2 particles with the Gaussian core exp(−4r²) in a periodic 3D cell

2 identical classical particles lie in a periodic cell of volume 2, which is a right prism over a 60° rhombus, with c/a = √(8/3). They and their images interact by v(r) = exp(−4r²). Enclose e₀, the least value of the energy per particle e.

Bounds, including those on the frustration, are rounded outwards (lower ones down, upper ones up). Gaps come from the printed bounds.

The edges are 1.122, 1.122, 1.833, and the wave exp(2πik·x) with indices (n₁ n₂ n₃) has k² = q/30.238, where q = 32n₁² + 32n₂² + 9n₃² − 32n₁n₂. Take Ewald's split v = s + w with s = v and w = 0, as this Gaussian is narrow, and let a hat denote the Fourier transform. Then e = b + ½ Σ s(r) + ½ Σ m ŵ(k). The first sum is over a particle's partners and images, averaged over particles, and the second over k ≠ 0, with m = |Σ exp(2πik·x)|²/4. The constant is b = [ŵ(0) − w(0)]/2 = 0. Both sums are nonnegative, and a particle's own images give 0.0194, so e₀ ≥ 0.0194.

A Bravais lattice fits if its reciprocal basis has integer indices with determinant ±2. The best found are:
basis | q | first three r (partners) | ½ Σ s | e, at most
(1 0 0) (0 1 1) (0 1 −1) | 32, 41, 41 | 1.075 (4), 1.122 (6), 1.336 (4) | 0.0407486051 | 0.040748606
(1 0 0) (0 1 0) (0 0 2) | 32, 32, 36 | 0.916 (2), 1.122 (6), 1.449 (12) | 0.05552 | 0.0556
(0 0 1) (1 0 0) (1 2 0) | 9, 32, 96 | 0.561 (2), 0.972 (2), 1.122 (6) | 0.3262 | 0.327
The best of 303 numerical descents is lower by 0.001764076. Its fractional coordinates are about (0 0 0), (0.67 0.67 0.5). A particle's nearest partners average 12 at 1.12, and its verified energy gives e₀ ≤ 0.038984530.

Following Delsarte and Yudin, move a function g(x) = Σ g_k cos(2πk·x)/2 from the first sum to the second. Both stay nonnegative if g lies below s summed over images and g_k ≥ −ŵ(k), and the bound rises by [g₀ − g(0)]/2. Linear programs find g, and Taylor bounds on boxes prove the inequality. Gaps are relative to the 0.0390 between b and the upper bound. The relaxed (dual) optimum can give an unused wave an impossible m ≤ −0.002, and the first with k² < 5.5 is named.
q up to | waves | lower bound | gap | violated | seconds
9 | 2 | 0.038984512 | 4.6×10⁻⁵% | – | 0.06 (second of two passes)
So 0.038984512 ≤ e₀ ≤ 0.038984530. The smallest gaps also reflect the solver's tolerance, which tightens from row to row.

The waves of the best certificate, with m averaged over those related by symmetry (uncertified; 0 means zero within the solvers' tolerance):
indices | number | q | k | g_k | m, relaxed | m, trial
(0 0 1) | 2 | 9 | 0.546 | 0.0196 | 0 | 0

The infinite fcc crystal has e = 0.0389838355. This cell provably frustrates it, by between 6.76×10⁻⁷ and 6.95×10⁻⁷ per particle.